Weighted clusters for the SU(3) Heisenberg model on the stacked kagome lattice, J = (1, 0.2)

SU(3) spins, each with three colours, sit on the infinite stacked kagome lattice (identical layers directly above each other). Its 3D cell has three sites (A1 to A3), and A2(0,1,0) is A2 shifted by (0,1,0) cells. Each cell's nine bonds form two symmetry classes:
class 1, J₁ = 1: A1–A2, A1–A2(0,1,0), A1–A3, A1–A3(−1,1,0), A2–A3, A2–A3(−1,0,0) (in a layer, making sheets)
class 2, J₂ = 0.2: A1–A1(0,0,1), A2–A2(0,0,1), A3–A3(0,0,1) (between layers, making chains)
H = Σ J Pᵢⱼ counts each bond once. Pᵢⱼ swaps two sites' colours. Bound the ground-state energy per site, e.

Bounds are rounded outwards (lower ones down, upper ones up), and a tiny safety margin can shift even round values. Unless stated otherwise, gaps and percentages come from the printed numbers.

Let p₁, p₂ be the means of ⟨P⟩ over each class. Then e = 2p₁ + 0.2 p₂. The contents of Young diagrams with at most three rows show 4p₁ ≥ −2 on a four-arm star (A1, A2, A3, A2(0,1,0), A3(−1,1,0)) and 4p₁ + 2p₂ ≥ −2 on a six-arm star (A1, A2, A3, A1(0,0,1), A1(0,0,−1), A2(0,1,0), A3(−1,1,0)). Multiplying by 0.4 and 0.1 and summing gives e ≥ −1.0000.

Any state bounds e from above. These repeat a unit along the given cell vectors, perhaps with commuting or disjoint gates on top, so that interval arithmetic can evaluate them on the infinite lattice.
optimized unit | repeated by | e ≤
six unentangled spins | (1,0,0) (0,1,0) (0,0,2) | 10⁻⁶
two 9-site clusters | (1,0,2) (1,−1,−2) (0,1,−2) | −0.6528
two 9-site clusters joined by five 3-site gates | (1,0,2) (1,−1,−2) (0,1,−2) | −0.6528

For Anderson's cluster bound, spread one cell's total couplings, 6 for p₁ and 0.6 for p₂, over the matching terms in a cluster, to make an operator W. Averaged over its symmetry copies, ⟨W⟩ = 3e in the ground state, so e ≥ λ/3 for its lowest eigenvalue λ. The weights can be tuned, and other terms added with weights that cancel over equivalent places, since neither changes that average. These are five of 30 clusters tried with tuned weights, each the best trade-off of bound and simplicity in its size range, except IV, picked as a weaker contrast:
I, a class-1 triangle with two of its twelve neighbours: A1, A2, A3, A2(0,0,1), A2(0,0,−1)
II, A1 with its six neighbours: A1, A1(0,0,1), A1(0,0,−1), A2, A3, A2(0,1,0), A3(−1,1,0)
III, a class-1 bond with seven of its nine neighbours: A1, A2, A3, A3(−1,1,0), A2(0,1,0), A3(−1,0,0), A1(0,−1,0), A1(0,0,1), A1(0,0,−1)
IV, a class-1 triangle with six of its twelve neighbours: A1, A2, A3, A1(0,0,1), A1(0,0,−1), A2(0,0,1), A2(0,0,−1), A3(0,0,1), A3(0,0,−1)
V, a class-1 bond with its nine neighbours: A1, A2, A3, A3(−1,0,0), A3(−1,1,0), A1(0,−1,0), A2(0,1,0), A1(0,0,1), A1(0,0,−1), A2(0,0,1), A2(0,0,−1)

The table has certified lower bounds on e, with the number of free weights in brackets. The gap is from a row's best bound to the best trial state's energy, relative to 1.3861, that state's depth below the infinite-temperature energy 11/15.
cluster | sites | bonds by class | equal weights | tuned weights | added pair terms | added three-site terms | gap | seconds
I | 5 | 3+2 | −1.9446 | −1.9392 (1) | none free | none free | 93% | 0.1
II | 7 | 6+2 | −1.3001 | −0.9651 (1) | none free | none free | 23% | 0.2
III | 9 | 9+2 | −1.2568 | −0.9556 (8) | −0.9466 (18) | −0.9415 (49) | 21% | 3
IV | 9 | 9+6 | −1.9400 | −1.9379 (1) | none free | −1.9379 (4) | 93% | 0.5
V | 11 | 11+4 | −1.3616 | −0.9437 (5) | −0.9397 (10) | not run | 21% | 13
On V, tuned weights close 59% of the gap from −1.3616 and added pair terms 0.56%. The 7 sites of II beat the 9 of IV by 0.9728.

Number the sites of V from 1 to 11. Each row's terms share its weight evenly.
for | terms | equal weight | mean in a ground state of that W | tuned weight
p₁ | 1–2 | 6/11 | −0.011 | 1.64
p₁ | 1–3, 2–3 | 12/11 | −0.303 | 1.37
p₁ | 1–5, 2–4 | 12/11 | −0.776 | 1.52
p₁ | 1–7, 2–6 | 12/11 | −0.776 | 1.52
p₁ | 4–6, 5–7 | 12/11 | −1.000 | −0.07
p₁ | 8–10, 9–11 | 12/11 | −0.992 | 0.02
p₂ | 1–8, 1–9, 2–10, 2–11 | 0.6 | 0.196 | 0.6
Equal weights let p₁ be −1.000 on 4–6 but −0.011 on the equivalent 1–2. Tuning gives these two terms the weights −0.035 and 1.6, and both means become −0.488 in a mixture of the tuned W's lowest states. For the Young diagrams [5,4,2], [6,3,2], [5,3,3], [9,1,1], [7,2,2], W's lowest levels are −2.8317, −2.8308, −2.8289, −2.8260, −2.8238, and no other sector goes below the least of them. With these rounded weights, interval Cholesky factorization proves W ≥ −2.8318, so e ≥ −0.9440. The table's −0.9437 comes from a separate certificate, with the weights tuned to seven decimals.

That optimum still tells apart operators that the lattice makes equivalent. Added terms equalize the sets (a), (b) and (c) in turn.
set | added terms | mean just before its turn | weight
(a) | P on 1–10, 1–11, 2–8, 2–9 | 0.396 | −0.063
(a) | P on 3–8, 3–9, 3–10, 3–11 | 0.472 | 0.005
(a) | P on 4–10, 4–11, 5–8, 5–9 | 0.537 | 0.029
(a) | P on 6–10, 6–11, 7–8, 7–9 | 0.537 | 0.029
(b) | P on 1–4, 2–5 | 0.531 | 0.031
(b) | P on 3–6, 3–7 | 0.383 | −0.031
(c) | P on 1–6, 2–7 | 0.441 | 0.031
(c) | P on 3–4, 3–5 | 0.336 | −0.031
The seven earlier weights are now 1.549, 1.461, 1.529, 1.529, −0.08, 0.012, 0.6. With this rounding, W ≥ −2.8193, so e ≥ −0.9398, a gain of 0.0042. With unrounded weights, the three steps bring 64%, 24% and 12% of the gain. The table's −0.9397 comes from a separate certificate, with the weights tuned to seven decimals.

The best lower bound is the table's entry for V with added pair terms, whose certificate isn't printed. So −0.9397 ≤ e ≤ −0.6528, which is 0.6528 to 0.9397 below the unentangled state's 0. Diagonalizing 9 sites with periods (1,0,1) (1,−1,−1) (0,1,−1) gives an uncertified −0.8626.
uncertified mean | optimum of cluster V | best trial state | difference × coefficient in e
p₁ | −0.4868 | −0.3598 | 0.2540
p₂ | 0.1698 | 0.3333 | 0.0327
The last column adds up to 0.2867, which differs from cluster V's gap of 0.2869 owing to rounding.

Retuning cluster III, without added terms, at other values of J₂ gives these bounds, beside its uncertified means:
J₂ | e ≥ | p₁ | p₂
−0.4 | −1.2509 | −0.47 | 0.80
−0.2 | −1.1019 | −0.48 | 0.68
0 | −0.9883 | −0.49 | 0.43
0.4 | −0.9447 | −0.47 | 0.01
0.6 | −0.9499 | −0.46 | −0.06
1 | −1.0001 | −0.35 | −0.30
Used as a trial state at another J₂, the original ground state has energy e + (p₂)(J₂ − 0.2), which can't be below that row's bound. Since e ≤ −0.6528, J₂ = 1 gives p₂ ≥ (−1.0001 + 0.6528)/0.8 ≥ −0.435 and J₂ = −0.4 gives p₂ ≤ (−1.2509 + 0.6528)/(−0.6) ≤ 0.997.